Three qubits on a triangle with ZZ coupling, and one mode with transverse coupling

With Pauli matrices X, Y, Z and an untruncated oscillator a, in units of a's quantum,
H = 0.25(Z₁ + Z₂) + 0.5Z₃ + 0.5(Z₁Z₂ + Z₁Z₃ + Z₂Z₃) + a†a + (0.25(X₁ + X₃) − 0.5X₂)(a + a†).
Bound the ground energy E from below, by sums of squares and by constraints on the ground state's moments.

Bounds are rounded outwards (lower ones down, upper ones up). Gaps and percentages come from the printed numbers, unless stated otherwise.

H is real and commutes with Z₁Z₂Z₃(−1)^(a†a). A Ritz state with up to 10 quanta gives E ≤ −1.4725548, which is S ≈ 0.473 below the uncoupled level at −1.000. Dropping the square A†A with A = 0.25(X₁ + X₃) − 0.5X₂ + a leaves −0.375 + 0.25(Z₁ + Z₂) + 0.5Z₃ + 0.25(X₁X₂ + X₂X₃) + 0.5(Z₁Z₂ + Z₁Z₃ + Z₂Z₃) − 0.125X₁X₃, so E ≥ −1.7381, a gap of 0.56 S.

Any other squares A†A may be dropped too, if what remains acts on the qubits alone. Letting A combine a, a† and qubit operators of the same symmetry gives −1.5224, closing 81% of that gap. Further terms in A, the best pair first, with the runners-up in brackets:
Z₁Z₂Z₃a and Z₁Z₂Z₃a†: −1.4874, 94% closed (in their place, the pair with Y₁Y₂Z₃a would reach about −1.4874 and that with Z₁Z₂a −1.4888).
X₁X₃a and X₁X₃a†: −1.4793, 97% closed (in their place, the pair with Y₁Z₂Y₃a would reach about −1.4793 and that with X₂X₃a −1.4794).
Z₁Y₂Y₃a and Z₁Y₂Y₃a†: −1.4757, 99% closed (in their place, the pair with Y₁Z₂Y₃a would reach about −1.4757 and that with iX₁Y₃a −1.4766).
iZ₁Y₂X₃a and iZ₁Y₂X₃a†: −1.4743, 99% closed (in their place, the pair with Z₁Z₂a would reach about −1.4744 and that with Z₃a −1.4744).

Pruned and rounded, such a certificate is H = R + Σ Qᵢⱼvᵢ†vⱼ, with Q positive semidefinite and given by its lower triangle:
v = (X₁, X₂, X₃, iY₃, iZ₁Y₂, iZ₂Y₃, Z₁Z₂X₃, a, a†),
Q = [0.068; −0.118, 0.268; 0.054, −0.145, 0.09; −0.02, 0.09, −0.066, 0.064; 0.028, −0.128, 0.093, −0.088, 0.127; −0.016, 0.075, −0.055, 0.052, −0.074, 0.045; −0.008, −0.016, 0.021, −0.028, 0.04, −0.024, 0.019; 0.247, −0.433, 0.192, −0.064, 0.091, −0.053, −0.034, 0.927; 0.003, −0.067, 0.058, −0.064, 0.091, −0.053, 0.034, 0, 0.073].
Expanding reproduces H's terms with oscillators, here up to adjoints:
X₁a: 0.247 + 0.003 = 0.25
X₂a: −0.433 − 0.067 = −0.5
X₃a: 0.192 + 0.058 = 0.25
a†a: 0.927 + 0.073 = 1
iY₃a: 0.064 − 0.064 = 0
iZ₁Y₂a: −0.091 + 0.091 = 0
iZ₂Y₃a: 0.053 − 0.053 = 0
Z₁Z₂X₃a: −0.034 + 0.034 = 0
What remains is R = −0.754 + 0.25Z₁ + 0.146Z₂ + 0.368Z₃ + 0.236X₁X₂ − 0.056Y₁Y₂ + 0.202Z₁Z₂ − 0.108X₁X₃ + 0.452Z₁Z₃ + 0.21X₂X₃ − 0.15Y₂Y₃ + 0.39Z₂Z₃ + 0.176Z₁Y₂Y₃ − 0.056Z₁Z₂Z₃, whose lowest eigenvalue gives E ≥ −1.584. This short version closes 58% of the first gap.

Allowing every A that is linear in the oscillator is the same as minimizing ⟨H⟩ over moments of degree 2 with all ⟨A†A⟩ ≥ 0, and gives −1.47307. An eigenstate also has ⟨[H, O]⟩ = 0, which that optimum violates. Of the most violated cases, these four gain most, with shares from unrounded bounds:
[H, X₂Z₃a] = 0.5Z₃ − 0.25iX₂Y₃ − 0.25X₁X₂Z₃ + iY₂a − X₂Z₃a + 0.5iY₂Z₃a + iZ₁Y₂Z₃a − 0.5i(X₂Y₃a² + X₂Y₃a†a) has the mean 0.015. Imposed alone, it closes 12% of what is left.
[H, X₃a] = −0.25 − 0.25X₁X₃ + 0.5X₂X₃ − X₃a + iY₃a + i(Z₁Y₃a + Z₂Y₃a) has the mean −0.013. Imposed alone, it closes 12% of what is left.
[H, X₁Z₃a] = −0.25Z₃ − 0.25iX₁Y₃ + 0.5X₁X₂Z₃ + iY₁a − X₁Z₃a + 0.5iY₁Z₃a + iY₁Z₂Z₃a − 0.5i(X₁Y₃a² + X₁Y₃a†a) has the mean −0.016. Imposed alone, it closes 11% of what is left.
[H, Z₁Z₂X₃a] = −0.25Z₁Z₂ − 0.25iY₁Z₂X₃ + 0.5iZ₁Y₂X₃ + i(Z₁Y₃a + Z₂Y₃a) − Z₁Z₂X₃a + iZ₁Z₂Y₃a − 0.5i(Y₁Z₂X₃a² + Y₁Z₂X₃a†a) + i(Z₁Y₂X₃a² + Z₁Y₂X₃a†a) has the mean −0.020. Imposed alone, it closes 10% of what is left.
A ground state has ⟨O†[H, O]⟩ ≥ 0 as well, since O cannot lower its energy. One case limits the fourth moment:
O = a²: ⟨0.5(X₁a†²a + X₃a†²a) − X₂a†²a + 2a†²a²⟩ ≤ 0.

In the table O runs over the products whose commutator fits the degree, and ⟨Oᵢ†[H, Oⱼ]⟩ is a positive matrix. A row keeps the bound from a subset of its constraints if that came out higher.
constraints | moments | lower bound | gap/S | time
degree 2: squares | 103 | −1.47307 | 0.0011 | 40 ms
and [H, O] | 103 | −1.472577 | 4.7e-5 | 40 ms
and O†[H, O] | 103 | −1.4725613 | 1.4e-5 | 0.3 s
degree 4: squares alone | 251 | −1.47307 | 0.0011 | 0.2 s
and O†[H, O] for O = a² | 251 | −1.47267 | 2.4e-4 | 0.2 s
and [H, O] | 251 | −1.4725588 | 8.5e-6 | 0.3 s
and O†[H, O] | 251 | −1.4725588* | 8.5e-6 | 3 s
*Proved, but the solver was too inaccurate to tell whether these constraints give more.
Squares of degree 4 alone gain nothing, as their quartic terms cannot cancel. The solver's residuals are bounded with the ground state's ‖aᵏψ‖ ≤ 1, which follows from taking those powers for O. Maximizing ⟨H⟩ under the last row's constraints gives E ≤ −1.472533 with no trial state.

With ⟨H⟩ held below the Ritz bound, the sixth row encloses these moments of the equal mixture of ground states:
moment | first row's optimum (uncertified) | proved
⟨Z₁⟩ | 0.060 | [0.0660, 0.0662]
⟨Z₂⟩ | −0.036 | [−0.0335, −0.0334]
⟨Z₃⟩ | −0.751 | [−0.7548, −0.7547]
⟨Z₁Z₂⟩ | −0.492 | [−0.4985, −0.4984]
⟨Z₁Z₃⟩ | −0.168 | [−0.1683, −0.1682]
⟨Z₂Z₃⟩ | −0.048 | [−0.0455, −0.0454]
⟨X₁a⟩ | −0.685 | [−0.6762, −0.6760]
⟨X₂a⟩ | 0.696 | [0.6872, 0.6873]
⟨X₃a⟩ | −0.512 | [−0.5110, −0.5109]